The hyperfine ground state of a copper complex with 12 nuclei

A spin 1/2, S₁, has H = Σ A S₁·I (model values, MHz) with 1 × ⁶³Cu (I = 3/2, A = 60), 1 × ¹H (I = 1/2, A = 24), 4 × ³¹P (I = 1/2, A = 20), 4 × ³⁵Cl (I = 3/2, A = 12) and 2 × ³¹P (I = 1/2, A = 6). Bound the lowest energy E₀.

Bounds are rounded outwards (lower ones down, upper ones up), term by term in the sums for δ. Errors come from the printed bounds.

E₀ is at least the sum of the minima of H's parts, and for spins a ≤ b a dot product lies between −a(b+1) and ab. Nucleus by nucleus, E₀ ≥ −60×(1/2)×(3/2 + 1) − 24×(1/2)×(1/2 + 1) − 4×20×(1/2)×(1/2 + 1) − 4×12×(1/2)×(3/2 + 1) − 2×6×(1/2)×(1/2 + 1) = −222.

Call the groups' total spins S₂ to S₆. A star of bonds has no sign problem, so by Perron–Frobenius the ground state has each at its largest size, K = 3/2 for S₂, 1/2 for S₃, 4×1/2 = 2 for S₄, 4×3/2 = 6 for S₅ and 2×1/2 = 1 for S₆. Lieb–Mattis gives its total spin, S = |3/2 + 1/2 + 2 + 6 + 1 − 1/2| = 21/2. The collinear state gives E₀ ≤ −(1/2)×(60×3/2 + 24×1/2 + 20×2 + 12×6 + 6×1) = −110, and group by group E₀ ≥ −60×(1/2)×(3/2 + 1) − 24×(1/2)×(1/2 + 1) − 20×(1/2)×(2 + 1) − 12×(1/2)×(6 + 1) − 6×(1/2)×(1 + 1) = −171.

Slice the couplings into nested layers, each with one coupling to a sum of spins S(…):
  36 S₁·S₂ ≥ −36×(1/2)×(3/2 + 1) = −45
  4 S₁·S(2,3) ≥ −4×(1/2)×(2 + 1) = −6
  8 S₁·S(2,3,4) ≥ −8×(1/2)×(4 + 1) = −20
  6 S₁·S(2,3,4,5) ≥ −6×(1/2)×(10 + 1) = −33
  6 S₁·S(2…6) ≥ −6×(1/2)×(11 + 1) = −36
So E₀ ≥ −140.

For spin 1/2 and A > 0 the ground state has every group up and the central spin down, mixed with single flip-flops. Its energy is −ΣAK/2 − δ, where the secular equation reads δ = Σ A²K/(2ΣAK + 2δ − A). Here 2ΣAK = 440 and A²K = 60²×3/2 = 5400, 24²×1/2 = 288, 20²×2 = 800, 12²×6 = 864, 6²×1 = 36. The right side falls with δ, so upper and lower bounds alternate, starting from half the largest A:
  δ ≤ 30 gives δ ≥ 5400/440 + 288/476 + 800/480 + 864/488 + 36/494 ≥ 12.27 + 0.6 + 1.66 + 1.77 + 0.07 = 16.37
  δ ≥ 16.37 gives δ ≤ 5400/412.74 + 288/448.74 + 800/452.74 + 864/460.74 + 36/466.74 ≤ 13.09 + 0.65 + 1.77 + 1.88 + 0.08 = 17.47
  δ ≤ 17.47 gives δ ≥ 5400/414.94 + 288/450.94 + 800/454.94 + 864/462.94 + 36/468.94 ≥ 13.013 + 0.638 + 1.758 + 1.866 + 0.076 = 17.351
  δ ≥ 17.351 gives δ ≤ 5400/414.702 + 288/450.702 + 800/454.702 + 864/462.702 + 36/468.702 ≤ 13.022 + 0.64 + 1.76 + 1.868 + 0.077 = 17.367
So E₀ ≥ −(440/4 + 17.367) = −127.367, and E₀ ≤ −127.351.

From above, couple spins of sizes a and b to c (a ⊗ b → c), step by step. In a coupled state Sᵢ acts as gᵢS(X) (projection theorem), with g = 1 at first. Joining X to Y adds the energy G times the product S(X)·S(Y), where G = Σ A gᵢgⱼ over the bonds between them:
  Align S(2,3,4,5) to 10: g = 1/20 for spin 1/2, 3/20 for spin 3/2, 1/5 for spin 2 and 3/5 for spin 6.
  S₁ with S(2,3,4,5), 1/2 ⊗ 10 → 19/2: product (99.75 − 0.75 − 110)/2 = −5.5, G = 60×(3/20) + 24×(1/20) + 20×(1/5) + 12×(3/5) = 21.4, energy −117.7; g scales by (0.75 − 5.5)/99.75 = −1/21 and 22/21.
  S(1…5) with S₆, 19/2 ⊗ 1 → 21/2: product (120.75 − 99.75 − 2)/2 = 9.5, G = 6×(−1/21) = −2/7, energy −19/7.
So E₀ ≤ −117.7 − 19/7 = −8429/70, with S = 21/2.

Diagonalizing 6 states certifies −127.3630 ≤ E₀ ≤ −127.3629 MHz. Measured from the upper end, and relative to the 17.3629 that it gains below the collinear state, the errors are 545% for nuclei, 251% for groups, 73% for layers, 0.024% for δ's lower bound on E₀ and 40% for the coupled state. At total Sᶻ = 21/2, ⟨Sᶻ⟩ ≈ −0.424 for S₁, 1.442 for S₂, 0.497 for S₃, 1.993 for S₄, 5.993 for S₅ and 1.000 for S₆, which add up to it apart from rounding.